Kerr modes with hopping on a triangle

The a are boson annihilation operators, with no limit on the numbers n = a†a. Enclose the lowest eigenvalue E₀ of
  (a) H = −2a₁†a₁ − 2a₂†a₂ − 2a₃†a₃ + a₁†²a₁² + a₂†²a₂² + a₃†²a₃² − (2a₂†a₁ + 2a₃†a₁ + 6a₁² + 2a₃†a₂ + 6a₂² + 6a₃² + h.c.)
  (b) H = a₃†a₃ + 3a₁†²a₁² + 3a₂†²a₂² + a₃†²a₃² − (a₂†a₁ + 4a₃†a₁ + 4a₁² + 4a₃†a₂ + 4a₂² + 4a₃² + h.c.)
  (c) H = 6a₁†a₁ + 6a₂†a₂ − 4a₃†a₃ + 2a₁†²a₁² + 2a₂†²a₂² + a₃†²a₃² − (4a₂†a₁ + a₃†a₁ + a₃†a₂ + 3a₃² + h.c.)
  (d) H = 2a₁†a₁ + 2a₂†a₂ + 2a₃†a₃ + 2a₁†²a₁² + 2a₂†²a₂² + 2a₃†²a₃² − (4a₂†a₁ + 4a₃†a₁ + 3a₁² + 4a₃†a₂ + 3a₂² + 3a₃² + h.c.)

Bounds are rounded outwards (lower ones down, upper ones up). Percentages come from the rounded numbers as printed.

(a) With |A|² = A†A, put each term that changes the n's into a square:
  2|a₁ − a₂|² = 2a₁†a₁ + 2a₂†a₂ − (2a₂†a₁ + h.c.)
  2|a₁ − a₃|² = 2a₁†a₁ + 2a₃†a₃ − (2a₃†a₁ + h.c.)
  2|a₂ − a₃|² = 2a₂†a₂ + 2a₃†a₃ − (2a₃†a₂ + h.c.)
  (2/3)|−9 + a₁²|² = 54 + (2/3)a₁†²a₁² − (6a₁² + h.c.)
  (2/3)|−9 + a₂²|² = 54 + (2/3)a₂†²a₂² − (6a₂² + h.c.)
  (2/3)|−9 + a₃²|² = 54 + (2/3)a₃†²a₃² − (6a₃² + h.c.)
Since a†²a² = n(n − 1), what is left is −162 and a function of each whole number n:
  (1/3)n₁(n₁ − 1) − 6n₁ ≥ −30, at n₁ = 9
  (1/3)n₂(n₂ − 1) − 6n₂ ≥ −30, at n₂ = 9
  (1/3)n₃(n₃ − 1) − 6n₃ ≥ −30, at n₃ = 9
The squares are nonnegative, so adding all this gives E₀ ≥ −252.

For an upper bound, take coherent states with α = (3, 3, 3), which replace each a and a† by its α. Then ⟨H⟩ = −2·9 − 2·9 − 2·9 + 81 + 81 + 81 − 4·9 − 4·9 − 12·9 − 4·9 − 12·9 − 12·9 = −243.

Hence −252 ≤ E₀ ≤ −243, a gap of 3.7% of the trial energy's depth below the vacuum (at 0).

(b) Take
  |a₁ − a₂|² = a₁†a₁ + a₂†a₂ − (a₂†a₁ + h.c.)
  (2/3)|3a₁ − 2a₃|² = 6a₁†a₁ + (8/3)a₃†a₃ − (4a₃†a₁ + h.c.)
  (2/3)|3a₂ − 2a₃|² = 6a₂†a₂ + (8/3)a₃†a₃ − (4a₃†a₂ + h.c.)
  (2/5)|−5 + 2a₁²|² = 10 + (8/5)a₁†²a₁² − (4a₁² + h.c.)
  (2/5)|−5 + 2a₂²|² = 10 + (8/5)a₂†²a₂² − (4a₂² + h.c.)
  (2/3)|−6 + a₃²|² = 24 + (2/3)a₃†²a₃² − (4a₃² + h.c.)
What is left is −44 and
  (7/5)n₁(n₁ − 1) − 7n₁ ≥ −63/5, at n₁ = 3
  (7/5)n₂(n₂ − 1) − 7n₂ ≥ −63/5, at n₂ = 3
  (1/3)n₃(n₃ − 1) − (13/3)n₃ ≥ −49/3, at n₃ = 7
So E₀ ≥ −1283/15 ≥ −85.5334.

For an upper bound, take coherent states with α = (1.5, 1.5, 2.5). Then ⟨H⟩ = 6.25 + 3·5.0625 + 3·5.0625 + 39.0625 − 2·2.25 − 8·3.75 − 8·2.25 − 8·3.75 − 8·2.25 − 8·6.25 = −74.8125.

Hence −85.5334 ≤ E₀ ≤ −74.8125, a gap of 14% of the trial energy's depth below the vacuum (at 0).

(c) Take
  4|a₁ − a₂|² = 4a₁†a₁ + 4a₂†a₂ − (4a₂†a₁ + h.c.)
  (1/2)|2a₁ − a₃|² = 2a₁†a₁ + (1/2)a₃†a₃ − (a₃†a₁ + h.c.)
  (1/2)|2a₂ − a₃|² = 2a₂†a₂ + (1/2)a₃†a₃ − (a₃†a₂ + h.c.)
  (3/22)|−11 + 2a₃²|² = 33/2 + (6/11)a₃†²a₃² − (3a₃² + h.c.)
What is left is −33/2 and
  2n₁(n₁ − 1) ≥ 0, at n₁ = 0
  2n₂(n₂ − 1) ≥ 0, at n₂ = 0
  (5/11)n₃(n₃ − 1) − 5n₃ ≥ −180/11, at n₃ = 6
So E₀ ≥ −723/22 ≥ −32.8637.

For an upper bound, take coherent states with α = (0.6, 0.6, 2.2). Then ⟨H⟩ = 6·0.36 + 6·0.36 − 4·4.84 + 2·0.1296 + 2·0.1296 + 23.4256 − 8·0.36 − 2·1.32 − 2·1.32 − 6·4.84 = −28.296.

Hence −32.8637 ≤ E₀ ≤ −28.296, a gap of 16% of the trial energy's depth below the vacuum (at 0).

(d) Take
  4|a₁ − a₂|² = 4a₁†a₁ + 4a₂†a₂ − (4a₂†a₁ + h.c.)
  4|a₁ − a₃|² = 4a₁†a₁ + 4a₃†a₃ − (4a₃†a₁ + h.c.)
  4|a₂ − a₃|² = 4a₂†a₂ + 4a₃†a₃ − (4a₃†a₂ + h.c.)
  |−3 + a₁²|² = 9 + a₁†²a₁² − (3a₁² + h.c.)
  |−3 + a₂²|² = 9 + a₂†²a₂² − (3a₂² + h.c.)
  |−3 + a₃²|² = 9 + a₃†²a₃² − (3a₃² + h.c.)
What is left is −27 and
  n₁(n₁ − 1) − 6n₁ ≥ −12, at n₁ = 3
  n₂(n₂ − 1) − 6n₂ ≥ −12, at n₂ = 3
  n₃(n₃ − 1) − 6n₃ ≥ −12, at n₃ = 3
So E₀ ≥ −63.

For an upper bound, take coherent states with α = (1.8, 1.8, 1.8). Then ⟨H⟩ = 2·3.24 + 2·3.24 + 2·3.24 + 2·10.4976 + 2·10.4976 + 2·10.4976 − 8·3.24 − 8·3.24 − 6·3.24 − 8·3.24 − 6·3.24 − 6·3.24 = −53.6544.

Hence −63 ≤ E₀ ≤ −53.6544, a gap of 17% of the trial energy's depth below the vacuum (at 0).